Cluster expansion of a lattice gas on the trellis lattice: how to share the energy among clusters

The infinite trellis lattice has sites (0,0), (0,1), repeated with periods (2,0) and (1,2), with metric R² = x² + 3y². Each site has an occupation n = 0 or 1, and H = Σ V nᵢnⱼ + Σ W nᵢnⱼnₖ + Σ Y nᵢnⱼnₖnₗ − Σ μ nᵢ, counting each pair once, with couplings labelled by symmetry class. W acts on every image of the equilateral triangle (1,−1), (0,0), (2,0) (1 per site). Y acts on every image of the rectangle (0,0), (2,0), (0,1), (2,1) (1/2 per site).

class | R² | example | pairs per site
1 | 3 | (0,0) to (0,1) | 1/2
2 | 4 | (1,−1) to (0,0) | 1
2′ | 4 | (0,0) to (2,0) | 1

Bound the ground-state energy per site, E₀, for (V₁, V₂, V₂′, W, Y, μ) = (6, 3, 4, 1, −2, 16), (12, 3, 3, −1, −5, 15) and (−5, 4, 1, −1, −1, 1).

With spatial averages θ = ⟨n⟩, P = ⟨nᵢnⱼ⟩, T = ⟨nᵢnⱼnₖ⟩ and U = ⟨nᵢnⱼnₖnₗ⟩, the energy per site is E = (1/2)V₁P₁ + V₂P₂ + V₂′P₂′ + WT + (1/2)YU − μθ. If a cluster's energy ε averages to E over its symmetry images, then E₀ ≥ min ε. Equal shares divide each coefficient by the number of such terms in the cluster. Optimized shares, from a linear program, move weight between terms that are congruent under the lattice's symmetries. Consistent marginals also allow differences of congruent products that are not in H, which average to zero too. Every bound is checked exactly on all states. The clusters need not be nested, and a site's letter also stands for its value.

sites | cluster | terms in θ, P₁, P₂, P₂′, T, U | states up to symmetry
6 | a (1,−1), b (0,0), c (2,0), d (0,1), e (2,1), f (1,2) | 6, 2, 4, 2, 2, 1 | 24
7 | a (0,0), b (2,0), c (0,1), d (2,1), e (−1,2), f (1,2), g (3,2) | 7, 2, 4, 4, 3, 1 | 72
10 | a (−1,−1), b (1,−1), c (−2,0), d (0,0), e (2,0), f (−2,1), g (0,1), k (2,1), l (−1,2), m (1,2) | 10, 3, 8, 6, 6, 2 | 288
11 | a (−2,0), b (0,0), c (2,0), d (4,0), e (−2,1), f (0,1), g (2,1), k (4,1), l (−1,2), m (1,2), o (3,2) | 11, 4, 6, 8, 5, 3 | 1056

The 6-site cluster can be checked by hand. The table below lists its states up to symmetry, with their sums of the terms in θ, P₁, P₂, P₂′, T, U, and their energies.
For (6, 3, 4, 1, −2, 16), equal shares for (θ, P₁, P₂, P₂′, T, U) are (−8/3, 3/2, 3/4, 2, 1/2, −1), which gives ε₁ ≥ −55/6. Adding (3/2)(a + f) − (3/4)(b + c + d + e), which averages to 0, gives ε₁′ ≥ −23/3.
For (12, 3, 3, −1, −5, 15), equal shares are (−5/2, 3, 3/4, 3/2, −1/2, −5/2), which gives ε₂ ≥ −17/2. Adding (5/3)(a + f) − (5/6)(b + c + d + e), which averages to 0, gives ε₂′ ≥ −41/6.
For (−5, 4, 1, −1, −1, 1), equal shares are (−1/6, −5/4, 1, 1/2, −1/2, −1/2), which gives ε₃ ≥ −8/3. Adding −(7/12)(a + f) + (7/24)(b + c + d + e), which averages to 0, gives ε₃′ ≥ −3/2.

abcdef | sums of its terms | 12ε₁ | 12ε₁′ | 4ε₂ | 12ε₂′ | 12ε₃ | 8ε₃′
000000 | 0, 0, 0, 0, 0, 0 | 0 | 0 | 0 | 0 | 0 | 0
000001 | 1, 0, 0, 0, 0, 0 | −32 | −14 | −10 | −10 | −2 | −6
000010 | 1, 0, 0, 0, 0, 0 | −32 | −41 | −10 | −40 | −2 | 1
000011 | 2, 0, 1, 0, 0, 0 | −55 | −46 | −17 | −41 | 8 | 3
000110 | 2, 0, 0, 1, 0, 0 | −40 | −58 | −14 | −62 | 2 | 6
000111 | 3, 0, 2, 1, 1, 0 | −48 | −48 | −20 | −60 | 18 | 12
001001 | 2, 0, 0, 0, 0, 0 | −64 | −55 | −20 | −50 | −4 | −5
001010 | 2, 1, 0, 0, 0, 0 | −46 | −64 | −8 | −44 | −19 | −8
001011 | 3, 1, 1, 0, 0, 0 | −69 | −69 | −15 | −45 | −9 | −6
001100 | 2, 0, 0, 0, 0, 0 | −64 | −82 | −20 | −80 | −4 | 2
001101 | 3, 0, 1, 0, 0, 0 | −87 | −87 | −27 | −81 | 6 | 4
001110 | 3, 1, 0, 1, 0, 0 | −54 | −81 | −12 | −66 | −15 | −3
001111 | 4, 1, 2, 1, 1, 0 | −62 | −71 | −18 | −64 | 1 | 3
011001 | 3, 0, 0, 1, 0, 0 | −72 | −72 | −24 | −72 | 0 | 0
011011 | 4, 1, 1, 1, 0, 0 | −77 | −86 | −19 | −67 | −5 | −1
011110 | 4, 2, 0, 2, 0, 1 | −56 | −92 | −14 | −82 | −32 | −12
011111 | 5, 2, 2, 2, 1, 1 | −64 | −82 | −20 | −80 | −16 | −6
100001 | 2, 0, 0, 0, 0, 0 | −64 | −28 | −20 | −20 | −4 | −12
100011 | 3, 0, 1, 0, 0, 0 | −87 | −60 | −27 | −51 | 6 | −3
100111 | 4, 0, 2, 1, 1, 0 | −80 | −62 | −30 | −70 | 16 | 6
101011 | 4, 1, 2, 0, 0, 0 | −92 | −74 | −22 | −46 | 1 | −4
101101 | 4, 0, 2, 0, 0, 0 | −110 | −92 | −34 | −82 | 16 | 6
101111 | 5, 1, 3, 1, 1, 0 | −85 | −76 | −25 | −65 | 11 | 5
111111 | 6, 2, 4, 2, 2, 1 | −72 | −72 | −26 | −78 | 0 | 0

For (6, 3, 4, 1, −2, 16), take vacancies only where 2x − y ≡ 0, 1 mod 6 (6-site cell). Its moments (θ, P₁, P₂, P₂′, T, U) are (2/3, 1/3, 1/3, 1/3, 0, 0), so E₀ ≤ −22/3. The table gives a lowest state of each cluster under equal shares, and its lower bounds. Gaps, in brackets, are relative to the ordering energy (a uniformly random configuration’s energy minus this one’s), −87/16 + 22/3 = 91/48. An entry “same” repeats the bound to its left.

sites | lowest state | equal | optimized | marginals
6 | 101101 | −55/6 (97%) | −23/3 (18%) | same
7 | 1100111 | −59/7 (58%) | −23/3 (18%) | −22/3
10 | 1101010111 | −41/5 (46%) | −22/3 | same
11 | 11111001111 | −89/11 (40%) | −67/9 (5.9%) | −22/3

So E₀ = −22/3. On 6 sites equal shares pick 101101, which, averaged over the cluster's symmetries, gives ⟨b⟩ = 1/2 but ⟨a⟩ = 1, although these are congruent. On 7 sites optimized shares still allow 0110011 (2/3) and 1111101 (1/3), which give ⟨af⟩ = 1/3 but ⟨ae⟩ = 2/3.

For (12, 3, 3, −1, −5, 15), take particles only where 2x − y ≡ 0, 3 mod 8 (4-site cell). Its moments are (1/2, 0, 1/4, 0, 0, 0), so E₀ ≤ −27/4. Gaps, in brackets, are relative to the ordering energy, −153/32 + 27/4 = 63/32.

sites | lowest state | equal | optimized | marginals
6 | 101101 | −17/2 (89%) | −41/6 (4.2%) | same
7 | 1100111 | −237/28 (87%) | −41/6 (4.2%) | −27/4
10 | 1101010111 | −49/6 (72%) | −27/4 | same
11 | 11110000111 | −675/88 (47%) | −27/4 | same

So E₀ = −27/4.

For (−5, 4, 1, −1, −1, 1), take particles only where x ≡ 0 mod 2 (4-site cell). Its moments are (1/2, 1/2, 0, 1/2, 0, 1/2), so E₀ ≤ −3/2. Gaps, in brackets, are relative to the ordering energy, −1/32 + 3/2 = 47/32. Consistent marginals gain nothing over optimized shares on these clusters.

sites | lowest state | equal | optimized
6 | 011110 | −8/3 (79%) | −3/2
7 | 1111000 | −43/14 (107%) | −3/2
10 | 0011111100 | −44/15 (98%) | −3/2
11 | 11111111000 | −131/44 (101%) | −3/2

So E₀ = −3/2.

The linear programs for the two largest clusters took 0.1 s on 10 sites and 0.6 s on 11 sites.